¹⁹²Pb in the i13/2–p3/2–f5/2–p1/2 shell model with pairing and quadrupole forces

¹⁹²Pb is modelled as ten neutrons outside an inert ¹⁸²Pb core, in the finite basis of the orbits 0i13/2, 2p3/2, 1f5/2 and 2p1/2 at ε = 0, 0.7, 1 and 1.6 MeV. They interact only through pairing of time-reversed states, with G = 0.12 MeV (so that a J = 0 pair in one orbit gains (j + ½)G), and the force −0.006 MeV·(r₁r₂/b²)² P₂(cos θ₁₂) between distinct nucleons, for oscillator orbitals of length b. Bound the ground-state energy E, the lowest of 262,147 levels.

Bounds are rounded outwards (lower ones down, upper ones up). Gaps come from the printed numbers, and each set of other percentages is rounded to sum to 100%, counting any unlisted rest.

Some diagonal elements of the interaction V, in MeV:
i13/2–i13/2, J = 0, 2, 4, 6, 8, 10, 12: −0.92, −0.07, −0.04, 0.002, 0.03, 0.04, −0.004
i13/2–p3/2, J = 5…8: −0.04, 0.02, 0.03, −0.02
i13/2–f5/2, J = 4…9: −0.05, −0.01, 0.02, 0.04, 0.02, −0.03
p3/2–p3/2, J = 0, 2: −0.29, 0.03
p3/2–f5/2, J = 1…4: −0.04, −0.002, 0.04, −0.01
f5/2–f5/2, J = 0, 2, 4: −0.42, −0.01, 0.03
Between J = 0 pairs in i13/2, p3/2, f5/2, p1/2, V ≈ [−0.92, −0.45, −0.55, −0.32; −0.45, −0.29, −0.31, −0.24; −0.55, −0.31, −0.42, −0.28; −0.32, −0.24, −0.28, −0.12].

Average over all determinants of (i13/2)¹⁰. Pair counts times means of the unrounded V are 45·(−0.0028) for i13/2–i13/2. With Σε = 0, this centroid gives E ≤ −0.12.

H is the sum over 45 pairs of V + (ε₁ + ε₂)/9, whose lowest eigenvalues are at least −1.570 (J = 0⁺), −0.069 (J = 2⁺), −0.037 (J = 4⁺) and −0.005 (J = 12⁺). So E ≥ 45·(−1.570) ≥ −70.65. By Yang's bound one pair state holds at most 10·18/(2·26) = 45/13 pairs, so filling the multiplets gives E ≥ (45/13)·(−1.570) + (225/13)·(−0.069) + (315/13)·(−0.037) ≥ −7.53.

Minimizing ⟨H⟩ over two-body density matrices that obey necessary conditions gives a lower bound. Coupled to good angular momentum, the matrix has 67 entries. D, Q and G require ⟨O†O⟩ ≥ 0 for O = aa, a†a† and a†a, and T1 and T2 require ⟨O†O + OO†⟩ ≥ 0 for a†a†a† and a†a†a, in blocks labelled by the rank and parity of O. Where a row's optimum clearly violates a block not yet imposed, one is named.
conditions | blocks, largest size | E ≥ | gap | violated eigenvalue | time
D | 15, 6 | −70.626 | 2498% | G(1⁺): −3.4 | 30 ms
DQ | 30, 6 | −70.626 | 2498% | G(1⁺): −3.4 | 50 ms
DG | 35, 9 | −3.113 | 10% | Q(2⁺): −0.051 | 90 ms
DQG | 50, 9 | −3.072 | 8.8% | T2(11/2⁺): −0.21 | 0.1 s
+T1 | 80, 16 | −3.034 | 7.4% | T2(11/2⁺): −0.12 | 0.3 s
+T2 | 115, 50 | −2.853 | 0.70% | – | 1 s
From above, Hartree–Fock (0.2 s) gives −0.486, seniority 0 (23 states, 10 ms) gives −2.816 and diagonalization in the better parity sector (131,161 states, 7 s) gives −2.834. So −2.853 ≤ E ≤ −2.834 MeV, with the lower bound from the +T2 row, whose own certificate isn't printed. Gaps to that upper bound are shares of 2.714 MeV, the trial state's gain below the centroid.

In the trial state, the DQG certificate's squares make up its gap of 0.238 MeV (Q 49%, D 40%, G 11%). Of its 20 G blocks, these matter most. Listed, from unrounded values, are the lowest eigenvalue at the DQ optimum, the MeV lost if the block is dropped, its squares' value in the trial state, and the main transitions in its leading square.
block | eigenvalue | loss | value | transitions
(1⁺) | −3.38 | 0.22 | <0.001 | 53% i13/2→i13/2, 22% f5/2→f5/2, 11% p3/2→p3/2
(9⁺) | −3.38 | 0.093 | <0.001 | 100% i13/2→i13/2
(3⁺) | −3.38 | 0.066 | 0.003 | 78% i13/2→i13/2, 10% p1/2→f5/2, 5% f5/2→p1/2
(5⁺) | −3.38 | 0.044 | 0.001 | 99% i13/2→i13/2
(5⁻) | −3.12 | 0.0067 | 0.004 | 63% p3/2→i13/2, 24% f5/2→i13/2, 11% i13/2→p3/2

The orbits' occupations (uncertified), and the number of pairs in the fullest J = 0 state, with I the total spin:
optimum | i13/2 | p3/2 | f5/2 | p1/2 | pairs | ⟨I²⟩
DQ | 5.91 | 1.44 | 1.99 | 0.65 | 45.00 | −2492.6
DQG | 8.23 | 0.87 | 0.76 | 0.14 | 2.94 | 0.0
+T1 | 8.37 | 0.79 | 0.71 | 0.13 | 2.89 | 0.03
+T2 | 8.47 | 0.75 | 0.67 | 0.11 | 2.84 | 0.1
Hartree–Fock | 10.00 | 0 | 0 | 0 | 0.71 | 24.0
seniority 0 | 8.52 | 0.73 | 0.64 | 0.11 | 2.83 | 0
diagonalization | 8.50 | 0.74 | 0.66 | 0.11 | 2.83 | 0

With ⟨H⟩ ≤ −2.83 added, the last rung proves that the lowest state has, on average, 8.12 to 8.81 nucleons in i13/2, 0.50 to 1.02 in p3/2, 0.45 to 0.93 in f5/2 and 0.04 to 0.20 in p1/2. So i13/2 holds at least 1.19 fewer than the 10 of simple filling.